Temple and Schur bounds for V₄ as a triangle with a dangling site

All 4 sites are V⁴⁺ (s = 1/2). H = Σ J Sᵢ·Sⱼ over 4 bonds (model values, cm⁻¹):
J = 120 on 3–4
J = 100 on 1–3, 2–3
J = 70 on 1–2
Bound E(S), the lowest energy of total spin S, and find the ground state's spin.

Bounds are rounded outwards (lower ones down, upper ones up), and the squared elements w and the terms of Schur's sum are rounded up. Errors and differences come from the printed numbers.

With S(…) summing spins, H is H₀ = 70 S₁·S₂ + 100 S(1,2,4)·S₃ plus V = 20 S₃·S₄. If S(1,2) and S(1,2,4) have spins a and b, H₀ has Kambe's levels ε = 35 a(a+1) − 50 b(b+1) + 50 S(S+1) − 90. Also 20 S₃·S₄ ≥ −20×(1/2)×(1/2 + 1) = −15.

By Weyl, a sector's nth level is at least its nth ε − 15; ρ is this bound for n = 2. Its first Kambe state has ⟨H⟩ = η ≥ E, where each bond of V adds J × projection factors × the dot product of the groups it joins. V's squared elements w to other states follow from 6j symbols, and only nonzero ones are listed. Temple gives E ≥ η − Σw/(ρ − η) if η < ρ. The Schur complement gives E ≥ L if L < ρ and Σ w/(ε − 15 − L) ≤ η − L.

S = 1, 3 multiplets: (a, b) = (1, 3/2) at ε = −107.5, (0, 1/2) at −27.5, (1, 1/2) at 42.5.
  η = −107.5 + 20×(1/3)×(−5/4) = −695/6, between −115.8334 and −115.8333, and ρ = −42.5.
  To (1, 1/2) at 42.5: w = 20²×2/9 < 88.89
  Temple: E ≥ −115.8334 − 88.89/73.3333 ≥ −117.046.
  Schur: L = −116.451 works, as 88.89/143.951 ≤ 0.6176 ≤ 0.6176.

S = 0, 2 multiplets: (a, b) = (0, 1/2) at ε = −127.5, (1, 1/2) at −57.5.
  η = −127.5 + 20×(−3/4) = −142.5, and ρ = −72.5.
  Every w vanishes, so E = η.

Diagonalization certifies −116.3987 ≤ E(1) ≤ −116.3986. Errors from that upper end, relative to η − E ≈ −115.8333 + 116.3986 = 0.5653, with Schur and Ritz keeping the lowest Kambe states exactly:
  Weyl: ≥ −122.5 (1079%)
  Temple: ≥ −117.046 (115%)
  1 to 2 states: ≥ −116.451 (9.3%), ≤ −115.8333 (100%)
With the true second level, about −22.50, in place of ρ, Temple's formula would give −115.8333 − 88.89/93.3333 ≈ −116.786, an error of 69%.

For other spins Weyl gives E(2) ≥ 77.5 from (1, 3/2). So S = 0 is lowest, by between −116.3987 + 142.5 = 26.1013 and −116.3986 + 142.5 = 26.1014 cm⁻¹.